The one-dimensional soft-Coulomb model of [Li–H–H–He]³⁺

Four electrons on a continuous line repel by w(r) = 1/√(r² + 2.25), in atomic units. Fixed nuclei of charges 3, 1, 1 and 2 at x = −5, −1, 2 and 5 attract each with v(x) = −3/√((x + 5)² + 2.25) − 1/√((x + 1)² + 2.25) − 1/√((x − 2)² + 2.25) − 2/√((x − 5)² + 2.25). E is the lowest singlet. Nuclear repulsion is not included.

Bounds, including those on v and orbital energies, are rounded outwards (lower ones down, upper ones up). Gaps come from the printed numbers.

Cutting the line at ±13 with Neumann conditions can only lower E, and v ≥ −0.629 outside. With one, two, three or four electrons out there, their repulsion dropped and the rest bounded as below, the energy is at least −5.606 − 0.629 = −6.235, −4.023 − 2 × 0.629 = −5.281, −2.226 − 3 × 0.629 = −4.113 or −4 × 0.629 = −2.516. So a lower bound for |x| < 13 holds on the whole line, up to −6.235.

At the nuclei, v(−5) = −2 − 1/√18.25 − 1/√51.25 − 2/√102.25 = −2.572, v(−1) = −3/√18.25 − 2/3 − 1/√11.25 − 2/√38.25 = −1.990, v(2) = −3/√51.25 − 1/√11.25 − 2/3 − 2/√11.25 = −1.980 and v(5) = −3/√102.25 − 1/√38.25 − 1/√11.25 − 4/3 = −2.090. Inside the cuts, orbitals 1 to 6 have energies of at least −2.226, −1.933, −1.841, −1.679, −1.500, −1.285. Dropping w gives E ≥ −2 × 2.226 − 2 × 1.933 = −8.318.

A preliminary trial state gives E ≤ −6.83. Bazley's inequality w ≥ P[P(w + c)⁻¹P]⁻¹P − c holds for any projection P and shift c > 0. If P keeps the orbital products with energy under the cutoff −6.83 + 6c, all others stay at or above −6.83, and a finite matrix gives the bound. Projected singly, the pairs in the orbitals (1,1,2,2), even or odd under exchange, would trade means for harmonic means:
pair | number | ⟨w⟩ | 1/⟨1/(w + 0.05)⟩ − 0.05
(1,1) even | 1 | 0.534 | 0.504
(1,2) odd | 3 | 0.163 − 0.005 ≈ 0.158 | 0.142
(1,2) even | 1 | 0.163 + 0.005 ≈ 0.168 | 0.144
(2,2) even | 1 | 0.405 | 0.334
First order is about −8.318 + 0.534 + 3 × 0.158 + 0.168 + 0.405 ≈ −6.737. The cutoff −6.53 keeps 157 singlets and gives −6.841. The best trial state's main configurations in the first eight orbitals have these uncertified weights.
orbitals | energy | in that matrix's lowest state | in the best trial state
(1,1,2,2) | −2 × 2.226 − 2 × 1.933 = −8.318 | 0.7980 | 0.7963
(1,1,2,3) | −2 × 2.226 − 1.933 − 1.841 = −8.226 | 0.0996 | 0.0987
(1,1,3,4) | −2 × 2.226 − 1.841 − 1.679 = −7.972 | 0.0185 | 0.0188
(1,1,2,5) | −2 × 2.226 − 1.933 − 1.500 = −7.885 | 0.0148 | 0.0147
(1,1,4,4) | −2 × 2.226 − 2 × 1.679 = −7.810 | 0.0126 | 0.0128
(1,1,2,4) | −2 × 2.226 − 1.933 − 1.679 = −8.064 | 0.0122 | 0.0118
(1,1,2,6) | −2 × 2.226 − 1.933 − 1.285 = −7.670 | 0.0108 | 0.0110
all others | – | 0.0335 | 0.0359

Rayleigh–Ritz with walls at ±13 gives upper bounds, and gaps are relative to w's effect, 1.48.
c | cutoff | Neumann states | lower | upper | gap | time
0.05 | −6.53 | 157 | −6.8407 | −6.8364 | 0.29% | 70 ms
0.15 | −5.93 | 405 | −6.8387 | −6.8371 | 0.11% | 0.15 s
0.3 | −5.03 | 1166 | −6.83782 | −6.83738 | 0.030% | 0.70 s
So −6.83782 ≤ E ≤ −6.83738. Removing electrons in turn (the least spin is lowest, by Lieb–Mattis) leaves [Li–H–H–He]⁴⁺ in [−5.60499, −5.60471], costing 1.23239 to 1.23311, then [Li–H–H–He]⁵⁺ in [−4.02282, −4.02281], costing 1.58189 to 1.58218, then [Li–H–H–He]⁶⁺ in [−2.22576, −2.22575], costing 1.79705 to 1.79707.

Moving the four nuclei gives:
spacings | nuclear repulsion | that plus E
3, 2, 2 | 3.9754 | [−3.78011, −3.77970]
3.5, 2.5, 2.5 | 3.3802 | [−3.86246, −3.86158]
4, 3, 3 | 2.932475 | [−3.90535, −3.90490]
4.5, 3.5, 3.5 | 2.5856 | [−3.9319, −3.9302]
5.5, 4.5, 4.5 | 2.0862 | [−3.9632, −3.9611]
The total falls at each step outwards.